A renormalized lower bound for the spin-1 XYZ chain with single-ion anisotropy and a field along x

Each site n ∈ ℤ has a spin Sₙ of length 1 (ħ = 1), and

H = Σₙ [SˣₙSˣₙ₊₁ + 0.25 SʸₙSʸₙ₊₁ − 0.5 [SᶻₙSᶻₙ₊₁ + (Sᶻₙ)²] − 2 Sˣₙ].

Bound the ground-state energy per site, e, by consistent marginals that a matrix-product tensor compresses.

Bounds are rounded outwards (lower ones down, upper ones up). Gaps come from the printed numbers.

Take the matrix-product state with A(+) = [[20, −2], [2, −6]], A(0) = [[8, 5], [−5, 2]] and A(−) = [[3, 2], [−2, 1]]. On the entries 11, 12, 22 of a symmetric M, its transfer map M → ΣAMAᵀ is [[473, 12, 33], [−6, −134, 24], [33, −48, 41]], with leading eigenvalue 475.45. Contracting with the left and right fixed points [[0.929, 0.006], [0.006, 0.071]] and [[0.929, −0.006], [−0.006, 0.071]] (shown rounded) gives ⟨SˣₙSˣₙ₊₁⟩ = 0.23512, ⟨SʸₙSʸₙ₊₁⟩ = 0.05872, ⟨SᶻₙSᶻₙ₊₁⟩ = 0.65467, ⟨(Sᶻₙ)²⟩ = 0.86033 and ⟨Sˣₙ⟩ = 0.53926, so e ≤ −1.5862. Bond dimension χ = 32 gives e ≤ −1.586587. The best product state found has −1.574373, which puts the correlation energy at about 0.012214. Gaps to −1.586587, in brackets below, are fractions of that.

Minimizing the energy over density matrices of a window whose left and right marginals agree gives e ≥ −1.619 on 2 sites (265%), −1.5911 on 3 (37%), −1.5883 on 4 (14%) and −1.58671 on 5 (1.0%), the last in 13 s.

Beyond four sites, keep only ω = (1⊗W⊗1)ρ(1⊗W⊗1)ᵀ, of side 9χ², where W sends the inner spins to the product of their matrices: ++ → [[396, −28], [28, 32]], +0 → [[170, 96], [46, −2]], +− → [[64, 38], [18, −2]], 0+ → [[170, −46], [−96, −2]], 00 → [[39, 50], [−50, −21]], 0− → [[14, 21], [−19, −8]], −+ → [[64, −18], [−38, −2]], −0 → [[14, 19], [−21, −8]], −− → [[5, 8], [−8, −3]], and so on. If R and L multiply in one more spin's matrix on the right and on the left, the next length's ω′ ⪰ 0 has tr_right ω′ = (1⊗R)ω(1⊗R)ᵀ and tr_left ω′ = (L⊗1)ω(L⊗1)ᵀ. The state is also averaged over the rotation by π about x, which the four-site ρ must respect. The true state meets all these conditions whatever the tensor, so each entry below is a lower bound on e. A column ends when it stalls, closes the gap or grows costly.

sites | side of ρ | the tensor above | a χ = 3 tensor with energy −1.586576
6 | 729 | −1.58670 (0.93%), 0.4 s | −1.586663 (0.62%), 3 s
8 | 6561 | −1.586648 (0.50%), 0.5 s | −1.586608 (0.17%), 6 s
12 | 3¹² | −1.586644 (0.47%), 0.7 s | −1.586604 (0.14%), 13 s
16 | 3¹⁶ | −1.586644 (0.47%), 1 s | −1.586604 (0.14%), 16 s

Compression leaves a gap of 0.000017 at best in this table, 7.2 times smaller than the 0.000123 of five full sites. A random χ = 2 tensor gives −1.58674 (1.3%) on 12 sites. Altogether −1.586604 ≤ e ≤ −1.586587. The lower bound comes from the table's entry for 12 sites and χ = 3, and the upper from the state with χ = 32, by separate certificates that are not printed.

uncertified mean | optimum on 12 sites, χ = 3 | a trial state of large χ
SˣₙSˣₙ₊₁ | 0.2222 | 0.2222
SʸₙSʸₙ₊₁ | 0.0663 | 0.0662
SᶻₙSᶻₙ₊₁ | 0.6515 | 0.6516
(Sᶻₙ)² | 0.8602 | 0.8603
Sˣₙ | 0.5347 | 0.5347